Young-diagram inequalities for an SU(3) strip with three sites and one hexagon per cell

For each n ∈ ℤ, the sites aₙ, bₙ and cₙ have three states (colours), P swaps two sites, and

H = Σₙ [P(aₙ, bₙ) + P(aₙ, cₙ) + P(cₙ, aₙ₊₂) + 2 P(bₙ, bₙ₊₁)].

Bound the ground-state energy per cell, e, in exact rationals.

Bounds are rounded outwards (lower ones down, upper ones up), but values after ≈ are rounded to the nearest. The gap and percentages come from the printed bounds.

Averaged over n, let x = ⟨P(aₙ, bₙ)⟩, y = ⟨P(aₙ, cₙ) + P(cₙ, aₙ₊₂)⟩/2 and z = ⟨P(bₙ, bₙ₊₁)⟩, so that e = x + 2y + 2z. A block here is two groups of sites, with one coupling inside each and one between them. The sum P(A) of all swaps in a group equals Σ(column − row) over the boxes of its Young diagram, which has at most three rows and is written by row lengths. The swaps across are P(A; B) = P(A ∪ B) − P(A) − P(B), and α⊗β → γ gives the diagrams of A, B and A ∪ B. A block's lowest level, averaged over its images under the lattice's symmetries, is a linear inequality on the means, and a linear program combines these.

Single bonds give x ≥ −1, y ≥ −1 and z ≥ −1, so e ≥ −1 − 2 − 2 = −5. Such blocks of three gain nothing in x, y and z alone.

Blocks of four sites:
- P(b₁, a₂, b₃; b₂) is least for [21]⊗[1] → [211], at −2 − 0 = −2, so x + 2z ≥ −2 (the last optimum had −3).
Then e = (x + 2z) + 2y ≥ −2 − 2 = −4. An optimal point is x = 0, y = −1, z = −1. Such blocks of five or six gain nothing in x, y and z alone.

Bring in the uncoupled p = ⟨P(aₙ, aₙ₊₂)⟩, which must cancel in the end:
- P(a₁, c₁, c₃; a₃) is least for [21]⊗[1] → [211], at −2 − 0 = −2, so 2y + p ≥ −2.
- 2P(a₁, a₃; c₁) − P(a₁, a₃) is least for [11]⊗[1] → [111], at 2(−3 + 1) − (−1) = −3, tied with [2]⊗[1] → [21], so 4y − p ≥ −3.
Then e = (x + 2z) + (1/3)(2y + p) + (1/3)(4y − p) ≥ −2 − 2/3 − 1 = −11/3 ≈ −3.6667. An optimal point is x = 0, y = −5/6, z = −1, p = −1/3.

Bring in the uncoupled q = ⟨P(cₙ, cₙ₊₂)⟩, which must cancel in the end:
- P(a₁, c₃; c₁, a₃) is least for [11]⊗[2] → [211], at −2 + 1 − 1 = −2, tied with [2]⊗[11] → [211] and [2]⊗[2] → [22], so 2y + p + q ≥ −2.
- 2P(c₁, c₃; a₃) − P(c₁, c₃) is least for [11]⊗[1] → [111], at 2(−3 + 1) − (−1) = −3, tied with [2]⊗[1] → [21], so 4y − q ≥ −3.
Then e = (x + 2z) + (1/5)(4y − p) + (1/5)(2y + p + q) + (1/5)(4y − q) ≥ −2 − 3/5 − 2/5 − 3/5 = −18/5 = −3.6. An optimal point is x = −1/5, y = −4/5, z = −9/10, p = −1/5, q = −1/5.

All two-group blocks of up to six among nine consecutive sites (ordered a₁, b₁, c₁, a₂, …), with 18 unknowns, stay at −18/5. The uncoupled p and q were picked with hindsight, by trying subsets of the means in this program's certificate.

From above, take products of antisymmetrized blocks. A swap is −1 inside one, and between blocks its mean is the chance of equal colours. Periods of 1, 2, 3 and 4 cells were searched.
- Single sites, repeated every two cells: give colour 1 to a₁, a₂, colour 2 to b₁, c₁, c₂ and colour 3 to b₂. Then x = 0, y = 0 and z = 0, so e ≤ 0.
- Pairs, repeated every three cells: antisymmetrize a₁c₁ in colours {1, 2}, a₂c₂ in colours {1, 3}, b₂b₃ in colours {1, 2} and a₃c₃ in colours {2, 3}; give colour 3 to b₁. Then x = (0 + 2×1/4)/3 = 1/6, y = (−3×1 + 3×1/4)/6 = −3/8 and z = (2×0 − 1)/3 = −1/3, so e ≤ −5/4 = −1.25.
- Up to three sites, repeated every three cells: antisymmetrize b₁b₂b₃ in a singlet, c₁a₃c₃ in a singlet and a₂c₂a₄ in a singlet. Then x = 1/3, y = (2×1/3 − 4×1)/6 = −5/9 and z = (−2×1 + 1/3)/3 = −5/9, so e ≤ −17/9 ≈ −1.8889.

Numerically, weighted clusters of 9 sites certify e ≥ −3.440 (0.6 s for the best cluster tried), and a matrix-product state of bond dimension 32 certifies e ≤ −2.487 (5 s). The gap between the rational bounds −18/5 and −17/9 is 1.71, about 41% of the best upper bound's depth below the infinite-temperature energy of 5/3.

The matrix-product state has x = −0.112, y = −0.578, z = −0.610, p = 0.103 and q = 0.227 (uncertified).